Ground-state bootstrap of a Kerr oscillator with two- and four-photon driving

A bosonic mode a has, with no cut-off on the number of quanta,
  H = 0.25a†³a³ − 0.5a†²a² − 6a†a − 2(a†² + a²) − 0.25(a†⁴ + a⁴) − 0.25(a†³a + a†a³).
Bound its lowest eigenvalue E₀ on both sides.

Bounds, including derived ones, are rounded outwards (lower ones down, upper ones up). Widths and growth factors come from the printed numbers, and keep two significant digits.

Means are taken in a ground state, averaged over a → −a and complex conjugation, so they are real. The equation of motion is
  [a, H] = 0.75a†²a³ − a†³ − 0.75a†²a − a†a² − 0.25a³ − 4a† − 6a
For y(m, n) = ⟨a†ᵐaⁿ⟩, stationarity is the recursion
  0.75(m − n) y(m + 2, n + 2) + n y(m + 3, n − 1) − 0.25(m − 3n) y(m + 2, n) + 0.25(m − n)(3m + 3n − 7) y(m + 1, n + 1) − 0.25(3m − n) y(m, n + 2) − m y(m − 1, n + 3) + 1.5n(n − 1) y(m + 2, n − 2) + 0.25n(3n + 13) y(m + 1, n − 1) + 0.25(m − n)(m² + mn + n² − 5m − 5n − 20) y(m, n) − 0.25m(3m + 13) y(m − 1, n + 1) − 1.5m(m − 1) y(m − 2, n + 2) + n(n − 2)(n − 1) y(m + 1, n − 3) + 0.25n(n − 1)(n + 6) y(m, n − 2) − 0.25m(m − 1)(m + 6) y(m − 2, n) − m(m − 2)(m − 1) y(m − 3, n + 1) + 0.25n(n − 3)(n − 2)(n − 1) y(m, n − 4) − 0.25m(m − 3)(m − 2)(m − 1) y(m − 4, n) = 0
Some of its first cases, as ⟨[O, H]⟩ = 0, are
  O = a²: 1.5⟨a†²a⁴⟩ − 0.5⟨a⁴⟩ − 2.5⟨a†a³⟩ − 1.5⟨a†²a²⟩ − 16⟨a²⟩ − 9.5⟨a†a⟩ − 4 = 0
  O = a†a³: 1.5⟨a†³a⁵⟩ + ⟨a⁶⟩ − 0.5⟨a†²a⁴⟩ − 2⟨a†³a³⟩ + 4⟨a⁴⟩ − 22.5⟨a†a³⟩ − 16.5⟨a†²a²⟩ − 6⟨a²⟩ − 13.5⟨a†a⟩ = 0
  O = a⁴: 3⟨a†²a⁶⟩ − ⟨a⁶⟩ + 5⟨a†a⁵⟩ − 3⟨a†²a⁴⟩ − 4⟨a†³a³⟩ − 24⟨a⁴⟩ − 25⟨a†a³⟩ − 18⟨a†²a²⟩ − 30⟨a²⟩ − 24⟨a†a⟩ − 6 = 0
  O = a†a⁵: 3⟨a†³a⁷⟩ + ⟨a⁸⟩ − 0.5⟨a†a⁷⟩ + 11⟨a†²a⁶⟩ − 3.5⟨a†³a⁵⟩ − 5⟨a†⁴a⁴⟩ + 4⟨a⁶⟩ − 19⟨a†a⁵⟩ − 35⟨a†²a⁴⟩ − 30⟨a†³a³⟩ − 55⟨a†a³⟩ − 60⟨a†²a²⟩ − 30⟨a†a⟩ = 0
No operator lowers the ground energy, so ⟨O†[H, O]⟩ ≥ 0:
  O = a: −0.75⟨a†³a³⟩ + ⟨a⁴⟩ + ⟨a†a³⟩ + ⟨a†²a²⟩ + 4⟨a²⟩ + 6⟨a†a⟩ ≥ 0
  O = a†: 0.75⟨a†³a³⟩ − ⟨a⁴⟩ − ⟨a†a³⟩ + 1.25⟨a†²a²⟩ − 5.5⟨a²⟩ − 8⟨a†a⟩ − 6 ≥ 0
  O = a†a: 4⟨a⁴⟩ + ⟨a†a³⟩ + 8⟨a²⟩ ≥ 0
  O = a²: −1.5⟨a†⁴a⁴⟩ + 2⟨a†a⁵⟩ + 2⟨a†²a⁴⟩ + 0.5⟨a†³a³⟩ + 3⟨a⁴⟩ + 9.5⟨a†a³⟩ + 13⟨a†²a²⟩ + 4⟨a²⟩ ≥ 0
  O = a†²: 1.5⟨a†⁴a⁴⟩ − 2⟨a†a⁵⟩ − 2⟨a†²a⁴⟩ + 11.5⟨a†³a³⟩ − 7⟨a⁴⟩ − 19.5⟨a†a³⟩ + 2⟨a†²a²⟩ − 32⟨a²⟩ − 55⟨a†a⟩ − 26 ≥ 0

By themselves, squares O†O with O above degree 3 add nothing, since their leading terms can't cancel. They count in the rows that impose both ⟨O†O⟩ ≥ 0 and ⟨O†[H, O]⟩ ≥ 0. The table has the least and greatest ⟨H⟩ that the constraints allow, for all O up to a degree, from exactly checked semidefinite duals. The width between them is relative to 2.12, the best upper bound's gain over the best coherent state, whose energy is about −60.082.

constraints | free moments | lower | upper | width | seconds
squares only | 9 | −62.255 | none | — | 0.02
both, degree 3 | 12 | −62.255 | −6.80 | 26 | 0.08
both, degree 4 | 15 | −62.216 | −33.88 | 13 | 0.1
both, degree 5 | 18 | −62.20546 | −62.159 | 0.022 | 0.2
both, degree 6 | 21 | −62.20523 | −62.1963 | 0.0042 | 0.2
both, degree 7 | 24 | −62.2047017 | −62.20445 | 1.2×10⁻⁴ | 0.4
both, degree 8 | 27 | −62.20469656 | −62.20448 | 1.0×10⁻⁴ | 0.5
both, degree 9 | 30 | −62.20469656 | −62.20469655 | 4.7×10⁻⁹ | 1

A trial state with 70 oscillator states gives E₀ ≤ −62.20469655. With constraints left out at degree 6, each bound's distance from the opposite end of the best interval, [−62.20469656, −62.20469655], grows by the factor in brackets:

restriction | lower | upper
O above degree 3 only annihilates | −62.225 (×38) | −46.75 (×1800)
O above degree 3 has at most one creation operator | −62.2136 (×17) | −54.88 (×870)
⟨O†[H, O]⟩ ≥ 0 only to degree 5, stationarity kept | −62.20525 (×1.0) | −62.188 (×2.0)
⟨O†O⟩ only to degree 5 | −62.20532 (×1.2) | −62.180 (×2.9)

With ⟨H⟩ at most the trial state's energy, the constraints bound other means, beside uncertified values.

mean of | certified at degree 6 | an optimum with squares only
a†a | [6.50013, 6.50095] | 6.50
a†²a² | [39.8142, 39.8234] | 39.82
a†² + a² | [12.4026, 12.4041] | 12.41

The best coherent state, rounded to a = 2.5, gives E₀ ≤ −60.058. The ratio ⟨a†²a²⟩/⟨a†a⟩² is in [0.9420, 0.9426], so the number distribution is narrower than Poisson's.